Exactly solvable pieces for the SU(3) Heisenberg model on a 1/4-depleted simple cubic lattice, J = (1/2, 1/2, 1, 1/2)

SU(3) spins, each with three colours, sit on an infinite simple cubic lattice with 1/4 of its sites removed. Its 3D cell has six sites (A1, A2, B1, B2, C1, C2), and B1(1,0,0) is B1 shifted by (1,0,0) cells. Each cell's 14 bonds form four symmetry classes:
class 1, J₁ = 1/2: A1–B1, A1–B1(1,0,0), A2–B2, A2–B2(−1,0,0) (making chains)
class 2, J₂ = 1/2: B1–B2(0,1,0), B1–B2(−1,1,0) (making chains)
class 3, J₃ = 1: A1–C2, A1–C2(1,0,0), A2–C1, A2–C1(−1,0,0) (making chains)
class 4, J₄ = 1/2: A1–C1, A1–C1(0,0,−1), A2–C2, A2–C2(0,0,1) (making chains)
H = Σ J Pᵢⱼ counts each bond once, and Pᵢⱼ swaps two sites' colours. Bound the ground-state energy per site, e.

Decimal bounds are rounded outwards (lower ones down, upper ones up). Gaps and percentages come from the printed numbers.

Let pₖ be the mean of ⟨P⟩ over class k. The classes have 2/3, 1/3, 2/3 and 2/3 bonds per site, so e = (1/3)p₁ + (1/6)p₂ + (2/3)p₃ + (1/3)p₄. An operator inequality on a small piece, averaged over its symmetry copies, constrains p₁, p₂, p₃ and p₄ in any state. Minimizing e under such constraints gives a lower bound. A piece's sites are numbered as listed. The sum C of all swaps within a set equals Σ (column − row) over the boxes of its Young diagram, which has at most three rows, and subsets' diagrams combine by the Littlewood–Richardson rule. Diagrams are given by row lengths, in the order of the C terms.

Single bonds allow −1 ≤ p₁, p₂, p₃, p₄ ≤ 1, so e ≥ −3/2, with the optimum p = (−1, −1, −1, −1).

Stars.
(a) On the three-arm star {A1, C1, C2, C2(1,0,0)}, P₁₂+P₁₃+P₁₄ = C(1…4) − C(2…4) has minimum −2, at [2,1,1] [2,1] (C = −2, 0), and next −1, at [3,1] [3] (C = 2, 3). Its bonds 1–3, 1–4 (class 3) and 1–2 (class 4) give 2p₃ + p₄ ≥ −2, which the last optimum's −3 violates.
(b) The three-arm star {B1, A1, B2(0,1,0), B2(−1,1,0)} has the levels of (a). Its bonds 1–2 (class 1) and 1–3, 1–4 (class 2) give p₁ + 2p₂ ≥ −2, which the last optimum's −3 violates.
(c) On the four-arm star {A1, B1, C2, B1(1,0,0), C2(1,0,0)}, P₁₂+P₁₃+P₁₄+P₁₅ = C(1…5) − C(2…5) has minimum −2, at [2,2,1] [2,2] (C = −2, 0) and [3,1,1] [3,1] (C = 0, 2), and next −1, at [4,1] [4] (C = 5, 6). Its bonds 1–2, 1–4 (class 1) and 1–3, 1–5 (class 3) give 2p₁ + 2p₃ ≥ −2, which the last optimum's −4 violates.
(d) The four-arm star {A1, C1, C2, C1(0,0,−1), C2(1,0,0)} has the levels of (c). Its bonds 1–3, 1–5 (class 3) and 1–2, 1–4 (class 4) give 2p₃ + 2p₄ ≥ −2, which the last optimum's −4 violates.
By (a), (b), (c) and (d), e = (1/12)(2p₃ + p₄) + (1/12)(p₁ + 2p₂) + (1/8)(2p₁ + 2p₃) + (1/8)(2p₃ + 2p₄) ≥ −1/6 − 1/6 − 1/4 − 1/4 = −5/6, now at p = (0, −1, −1, 0).

Complete multipartite pieces.
(e) On the square {A1, A2, C1, C2} (opposite corners first), P₁₃+P₁₄+P₂₃+P₂₄ = C(1…4) − C(3,4) − C(1,2) has minimum −2, at [2,1,1] [2] [1,1] (C = −2, 1, −1) and [2,2] [2] [2] (C = 0, 1, 1), up to swapping like groups of sites, and next 0, for example at [2,1,1] [1,1] [1,1] (C = −2, −1, −1). Its bonds 1–4, 2–3 (class 3) and 1–3, 2–4 (class 4) give 2p₃ + 2p₄ ≥ −2, which the last optimum's −2 just meets.
They gain nothing, as p = (0, −1, −1, 0) still satisfies all 3 inequalities kept for these pieces. The others are 2p₁ + 2p₃ ≥ −2, from equal weights on the square {A1, A1(1,0,0), B1(1,0,0), C2(1,0,0)} (opposite corners first); and 2p₁ + 2p₂ ≥ −2, from equal weights on the square {A1, B2(0,1,0), B1, B1(1,0,0)} (opposite corners first).

Trial states give upper bounds.
A group of n sites, antisymmetrized in n colours, has P = −1 inside. Between groups of n and m sites with s colours in common, ⟨P⟩ = s/(nm).
Colour {A1, C2} with 1,2, {A2, C1(−1,0,0)} with 1,3, {B1, B2(−1,1,0)} with 1,3, {B2, B1(1,−1,0)} with 1,2, {C1, A2(1,0,0)} with 2,3, {A1(0,1,0), C2(0,1,0)} with 2,3, {A2(0,1,0), C1(−1,1,0)} with 1,2, {B1(1,0,0), B2(0,1,0)} with 2,3 and {A1(0,2,0), C2(0,2,0)} with 1,3, and repeat by (2,−1,0), (1,1,0) and (0,0,1). Then p₁ = 1/4, p₂ = (3 × (−1) + 3 × 1/4)/6 = −3/8, p₃ = (6 × (−1) + 6 × 1/4)/12 = −3/8 and p₄ = 1/4, so e ≤ −7/48 < −0.1458.
Colour {A1, A1(1,0,0), C2(1,0,0)} with 1,2,3, {A2, C1, A2(1,0,0)} with 1,2,3, {B1, B1(−1,0,0), B2(−1,1,0)} with 1,2,3, {B2, B1(0,−1,0), B2(−1,0,0)} with 1,2,3, {C2, A1(−1,0,0), C2(−1,0,0)} with 1,2,3 and {A2(0,1,0), C1(0,1,0), C1(−1,1,0)} with 1,2,3, and repeat by (2,−1,0), (1,1,0) and (0,0,1). Then p₁ = 1/3, p₂ = (4 × (−1) + 2 × 1/3)/6 = −5/9, p₃ = (8 × (−1) + 4 × 1/3)/12 = −5/9 and p₄ = 1/3, so e ≤ −13/54 < −0.2407.
Random colours have e = 1/2, and the second state gains 20/27 on that.

Each row keeps the pieces above it, except in the last column. Gaps run from the exact fractions above to the −13/54 of the second state, relative to that gain.
pieces added | inequalities kept for these pieces (the strongest for each left side) | e ≥ | gap | e ≥ from these and single bonds
single bonds | 8 | −1.5000 | 170% | −1.5000
stars | 20 | −0.8334 | 80% | −0.8334
complete multipartite pieces | 3 | −0.8334 | 80% | −0.8334
The last column also rests on:
  for complete multipartite pieces, e = (1/6)p₂ + (1/6)(2p₃ + 2p₄) + (1/6)(2p₁ + 2p₃) ≥ −1/6 − 1/3 − 1/3 = −5/6
Of the inequalities kept in all rows together, 16 aren't printed above, as no bound in the table needs them.

So −0.8334 ≤ e ≤ −0.2407. The second state leaves slack 11/9 in (a), 11/9 in (b), 14/9 in (c) and 14/9 in (d). Multiplied by 1/12, 1/12, 1/8 and 1/8, that is 17%, 17%, 33% and 33% of the gap of 16/27. With e ≤ −13/54, single bonds and the lettered inequalities force p₃ ≤ 0.764.

With unweighted pieces alone, the bound depends on the number of colours as follows:
colours | inequalities that decide | e ≥
2 | 2p₃ + p₄ ≥ −1 (three-arm star); p₁ + 2p₂ ≥ −1 (three-arm star); 2p₁ + 2p₃ ≥ −1 (four-arm star); 2p₃ + 2p₄ ≥ −1 (four-arm star) | −5/12
3 | 2p₃ + p₄ ≥ −2 (three-arm star); p₁ + 2p₂ ≥ −2 (three-arm star); 2p₁ + 2p₃ ≥ −2 (four-arm star); 2p₃ + 2p₄ ≥ −2 (four-arm star) | −5/6
4 | p₂ ≥ −1 (bond); p₃ ≥ −1 (bond); 2p₁ + 2p₃ + 2p₄ ≥ −3 (six-arm star) | −1
5 | p₂ ≥ −1 (bond); p₃ ≥ −1 (bond); 2p₁ + 2p₃ + 2p₄ ≥ −4 (six-arm star) | −7/6
6 | p₂ ≥ −1 (bond); p₃ ≥ −1 (bond); 2p₁ + 2p₃ + 2p₄ ≥ −5 (six-arm star) | −4/3
8 | p₁ ≥ −1 (bond); p₂ ≥ −1 (bond); p₃ ≥ −1 (bond); p₄ ≥ −1 (bond) | −3/2